Ranking 5 shapes of H₅⁴⁺

Shape I: Sites 1–5 are fixed at (0,1,0), (1,0,0), (2,1,0), (2,2,1) and (3,1,1), in units of 2.2/√2.
Shape II: Sites 1–5 are fixed in the xy plane at (0,0), (1,1), (3,1), (4,2) and (5,1), with x in units of 1.1 and y in units of 1.1√3.
Shape III: Sites 1–5 are fixed in the xy plane at (0,0), (1,1), (3,1), (5,1) and (6,0), with x in units of 1.1 and y in units of 1.1√3.
Shape IV: Sites 1–5 are fixed at (0,0,1), (1,0,0), (1,0,2), (1,2,2) and (2,1,2), in units of 2.2/√2.
Shape V: Sites 1–5 are fixed in the xy plane at (0,0), (1,1), (2,0), (3,1) and (5,1), with x in units of 1.1 and y in units of 1.1√3.
Each site holds a proton. An electron in ℝ³ has H = −½Δ − Σ Zᵢ/rᵢ in atomic units, Zᵢ being the 5 charges and rᵢ its distances to them. How do I, II, III, IV and V rank by the ground energy E, and by E + U with the nuclear repulsion U?

Bounds are rounded outwards (lower ones down, upper ones up). Differences and the percentage come from the printed bounds.

First, each one's point group, its repulsion, and the upper bound from an atomic orbital exp(−Zᵢrᵢ) on the best site:
I (C₁): U = 5/2.2 + 1/√9.68 + 3/√14.52 + 1/√24.2 is in [3.584714, 3.584715]. Site 3 feels the potential 3/2.2 + 1/3.11 ≈ 1.69, and gives E ≤ −2.12.
II (Cs): U = 5/2.2 + 2/√14.52 + 1/4.4 + 2/√33.88 is in [3.368467, 3.368468]. Site 3 feels the potential 3/2.2 + 1/3.81 ≈ 1.63, and gives E ≤ −2.07.
III (C₂v): U = 4/2.2 + 2/√14.52 + 1/4.4 + 2/√33.88 + 1/6.6 is in [3.065437, 3.065438]. Site 3 feels the potential 2/2.2 + 2/3.81 ≈ 1.43, and gives E ≤ −1.89.
IV (C₂): U = 4/2.2 + 2/√9.68 + 3/√14.52 + 1/4.4 is in [3.475574, 3.475575]. Site 3 feels the potential 2/2.2 + 2/3.11 ≈ 1.55, and gives E ≤ −2.01.
V (Cs): U = 6/2.2 + 2/√14.52 + 1/4.4 + 1/√33.88 is in [3.651211, 3.651212]. Site 3 is as in II.

By Lieb's monotonicity theorem, E can't fall if none of the 10 distances shrinks.
E(I) ≤ E(II): going from one to the other stretches R₁₃ from 3.11 to 3.81, R₁₄ from 3.81 to 5.82, R₁₅ from 4.92 to 5.82 and R₂₅ from 3.81 to 4.4.
E(II) ≤ E(III): going from one to the other stretches R₁₅ from 5.82 to 6.6, R₂₄ from 3.81 to 4.4, R₂₅ from 4.4 to 5.82 and R₃₅ from 2.2 to 3.81.
E(IV) ≤ E(III): sending IV's sites 1–5 to III's 2, 1, 3, 5, 4 stretches R₁₄ from 3.81 to 5.82, R₁₅ from 3.81 to 4.4, R₂₃ from 3.11 to 3.81, R₂₄ from 4.4 to 6.6, R₂₅ from 3.81 to 5.82 and R₃₄ from 3.11 to 3.81.
E(V) ≤ E(II): sending V's sites 1–5 to II's 4, 5, 3, 2, 1 stretches R₂₄ from 2.2 to 4.4 and R₂₅ from 4.4 to 5.82.

Write E = −k²/2. Relative to −½Δ + k²/2, each k/rᵢ has the eigenvalue 1/n on the nth shell of Sturmians (hydrogen orbitals with exponent k) about its site. Raising these to 1/(N+1) past shell N can only strengthen the attraction, and dropping them only weaken it, so finite matrices enclose E (Birman–Schwinger). The table has these enclosures, and how many of the 10 pairs they order.
N | I | II | III | IV | V | by E | by E+U | time
2 | [−2.89, −1.48] | [−2.89, −1.41] | [−2.84, −1.23] | [−2.86, −1.42] | [−2.92, −1.55] | 0 | 0 | 60 ms
4 | [−2.34, −2.12] | [−2.29, −1.95] | [−2.13, −1.73] | [−2.27, −2.06] | [−2.41, −2.15] | 1 | 0 | 90 ms
6 | [−2.297, −2.255] | [−2.208, −2.126] | [−2.034, −1.934] | [−2.225, −2.185] | [−2.357, −2.300] | 9 | 8 | 0.2 s
9 | [−2.287, −2.273] | [−2.192, −2.174] | [−2.013, −1.989] | [−2.215, −2.201] | [−2.346, −2.331] | 10 | 9 | 1.9 s

N = 9 leaves open I/V in E + U. The ground state is invariant under its point group, and the same shells give a floor ρ under the second invariant level. So an invariant Gaussian trial function with variance σ² has Temple's E ≥ ⟨H⟩ − σ²/(ρ − ⟨H⟩).
I: 565 functions (10 s) give E ≤ ⟨H⟩ ≤ −2.2814160 and σ² ≤ 3.17×10⁻⁵; with ρ = −1.96, E(I) ≥ −2.2814160 − 3.17×10⁻⁵/0.321416 ≥ −2.281515.
V: 410 functions (9.4 s) give E ≤ ⟨H⟩ ≤ −2.340303 and σ² ≤ 6.73×10⁻⁵; with ρ = −1.95, E(V) ≥ −2.340303 − 6.73×10⁻⁵/0.390303 ≥ −2.34048.

With the best bounds above, the differences in E are I − V in [0.05878, 0.05907], IV − I in [0.066, 0.081], II − IV in [0.009, 0.041] and III − II in [0.161, 0.203]. So V < I < IV < II < III. The widest enclosure is 7.3% of the least difference between V and III, 0.327303. The single orbitals wrongly put II below IV and I below V. The differences in E + U are II − III in [0.100, 0.143], IV − II in [0.066, 0.099], I − IV in [0.028, 0.043] and V − I in [0.00743, 0.00771]. So III < II < IV < I < V.